A one-dimensional cluster A₃BC with contact forces

The real line holds three bosons A of mass 1, one particle B of mass 2 and one particle C of mass 1. H = Σpᵢ²/2mᵢ + Σgᵢⱼδ(xᵢ − xⱼ) over ten pairs (ħ = 1), where g(AA) = −2, g(AB) = −2, g(AC) = −1 and g(BC) = −1. Is A₃BC stable, and where is the bottom E of its spectrum?

Decimal bounds, including those on the margin of stability, are rounded outwards (lower ones down, upper ones up). Percentages come from the printed bounds.

A pair of reduced mass μ has the cusp exp(−κ|x|), with κ = −μg: κ(AA) = 2 × 1/2 = 1, κ(AB) = 2 × 2/3 = 4/3, κ(AC) = 1 × 1/2 = 1/2 and κ(BC) = 1 × 2/3 = 2/3. So A₂ is bound at −½ × 1 × 2 = −1, AB is bound at −½ × 4/3 × 2 = −4/3, AC is bound at −½ × 1/2 × 1 = −1/4 and BC is bound at −½ × 2/3 × 1 = −1/3.

Hall–Post: the internal kinetic energy is the sum of the pairs' relative ones with weights (mᵢ + mⱼ)/6, and each weight divides that pair's energy. That gives E ≥ −3 × 1/(1/3) − 3 × (4/3)/(1/2) − 3 × (1/4)/(1/3) − (1/3)/(1/2) = −239/12 ≥ −19.9167.

Barta: E is at least the least Hψ/ψ of any positive ψ. The product ψ of the ten cusps cancels every δ, and decays in each gap at the rate a = Σκ of the pairs spanning it. With vᵢ = −∂ᵢ ln ψ/mᵢ, the ten orderings up to reflection have
ordering | a | v | Hψ/ψ = −Σ½mv² | probability
AAABC | 23/6, 17/3, 11/2, 13/6 | −23/6, −11/6, 1/6, 5/3, 13/6 | −85/6 | 0.1388
AAACB | 23/6, 17/3, 11/2, 14/3 | −23/6, −11/6, 1/6, 5/6, 7/3 | −89/6 | 0.0645
AABAC | 23/6, 17/3, 5, 13/6 | −23/6, −11/6, 1/3, 17/6, 13/6 | −31/2 | 0.1527
AABCA | 23/6, 17/3, 5, 23/6 | −23/6, −11/6, 1/3, 7/6, 23/6 | −103/6 | 0.0863
AACAB | 23/6, 17/3, 35/6, 14/3 | −23/6, −11/6, −1/6, 7/6, 7/3 | −91/6 | 0.0608
AACBA | 23/6, 17/3, 35/6, 23/6 | −23/6, −11/6, −1/6, 1, 23/6 | −313/18 | 0.0740
ABAAC | 23/6, 35/6, 5, 13/6 | −23/6, −1, 5/6, 17/6, 13/6 | −271/18 | 0.1483
ABACA | 23/6, 35/6, 5, 23/6 | −23/6, −1, 5/6, 7/6, 23/6 | −301/18 | 0.0838
ACAAB | 23/6, 5, 35/6, 14/3 | −23/6, −7/6, −5/6, 7/6, 7/3 | −29/2 | 0.0689
BAAAC | 14/3, 35/6, 5, 13/6 | −7/3, −7/6, 5/6, 17/6, 13/6 | −77/6 | 0.1219
The least value, in AACBA, proves E ≥ −313/18 ≥ −17.3889. The probabilities go as 1/Πa, and averaging with their unrounded values gives E ≤ −15.1779.

The v need not be a gradient. Squaring ∂ᵢ + mᵢvᵢ proves E ≥ −max Σ½mv² whenever the separation speeds of two neighbours, before and after their exchange, add up to at least −2g: 4 for AA, 4 for AB, 2 for AC and 2 for BC. The optimum rounds to this, with v reversed and negated in mirror images.
ordering | v | Σ½mv²
AAABC | −3.93, −1.93, 0.07, 1.72, 2.33 | 15.2602
AAACB | −3.88, −1.88, 0.12, 0.96, 2.35 | 15.2849
AABAC | −3.8, −1.8, 0.29, 2.64, 2.39 | 15.26495
AABCA | −3.71, −1.71, 0.35, 1.23, 3.48 | 15.27825
AACAB | −3.79, −1.79, −0.23, 0.93, 2.45 | 15.2455
AACBA | −3.68, −1.68, −0.12, 1, 3.48 | 15.2448
ABAAC | −3.68, −1.16, 0.75, 2.75, 2.47 | 15.22975
ABACA | −3.59, −1.08, 0.86, 1.3, 3.58 | 15.23345
ACAAB | −3.71, −1.41, −0.97, 1.03, 2.52 | 15.2274
BAAAC | −2.6, −1.12, 0.88, 2.88, 2.58 | 15.2498
In AABAC, for instance, AA has 2 × 2 = 4, AB has 2.09 + 1.91 = 4 with ABAAC, BA has 2.35 + 1.65 = 4 with AAABC and AC has −0.25 + 2.25 = 2 with AABCA. Hence E ≥ −15.2849.

For an upper bound, let the rate in a gap depend freely on the two groups that it separates: a = 3.7 for A–A₂BC, 4.9 for B–A₃C, 2.4 for C–A₃B, 5.6 for A₂–ABC, 5.9 for AB–A₂C, 5.1 for AC–A₂B and 5.7 for BC–A₃.
ordering | probability | v | Σ½mv² | contacts Σga
AAABC | 0.1333 | −3.7, −1.9, −0.1, 1.65, 2.4 | 14.26 | −7.4 − 11.2 − 11.4 − 2.4 = −32.4
AAACB | 0.0653 | −3.7, −1.9, −0.1, 0.8, 2.45 | 14.98 | −7.4 − 11.2 − 5.7 − 4.9 = −29.2
AABAC | 0.1490 | −3.7, −1.9, 0.25, 2.7, 2.4 | 15.24 | −7.4 − 11.2 − 10.2 − 2.4 = −31.2
AABCA | 0.0966 | −3.7, −1.9, 0.25, 1.4, 3.7 | 16.54 | −7.4 − 11.2 − 5.1 − 3.7 = −27.4
AACAB | 0.0631 | −3.7, −1.9, −0.3, 1, 2.45 | 15.20 | −7.4 − 5.6 − 5.9 − 9.8 = −28.7
AACBA | 0.0835 | −3.7, −1.9, −0.3, 1.1, 3.7 | 16.75 | −7.4 − 5.6 − 5.9 − 7.4 = −26.3
ABAAC | 0.1414 | −3.7, −1.1, 0.8, 2.7, 2.4 | 14.90 | −7.4 − 11.8 − 10.2 − 2.4 = −31.8
ABACA | 0.0917 | −3.7, −1.1, 0.8, 1.4, 3.7 | 16.20 | −7.4 − 11.8 − 5.1 − 3.7 = −28
ACAAB | 0.0693 | −3.7, −1.4, −0.8, 1, 2.45 | 14.65 | −3.7 − 5.1 − 11.8 − 9.8 = −30.4
BAAAC | 0.1068 | −2.45, −1, 0.8, 2.7, 2.4 | 13.35 | −9.8 − 11.8 − 10.2 − 2.4 = −34.2
The unrounded entries give E ≤ −15.2141, and sums of 3, 8 and 24 such functions, with identical particles told apart and then symmetrized, give −15.2224, −15.2293 and −15.2306 (1.9 s).

Against E ≤ −15.2306, relative gaps are 31% for Hall–Post, 14% for Barta and 0.14% for the unrounded v, whose bound is −15.2520 (30 ms). Uncertified, the optimum's multipliers (and the trial state) give probability 0.149 (0.150) to AABAC, 0.140 (0.141) to ABAAC and 0.130 (0.133) to AAABC, the trial state's three likeliest orderings, while ⟨δ⟩ is 1.90 (1.89) for AA, 2.20 (2.20) for AB, 1.43 (1.42) for AC and 1.57 (1.59) for BC.

The same bound on the fragments gives thresholds of at least −11.6649 for C + A₃B, at least −7.0104 for A + A₂BC, at least −5.8985 for B + A₃C, at least −5.1390 for AC + A₂B, −13/3 for BC + A₃, at least −3.3705 for A₂ + ABC and at least −3.2166 for AB + A₂C. So A₃BC is stable, by at least 3.5657, or about 23% of |E|.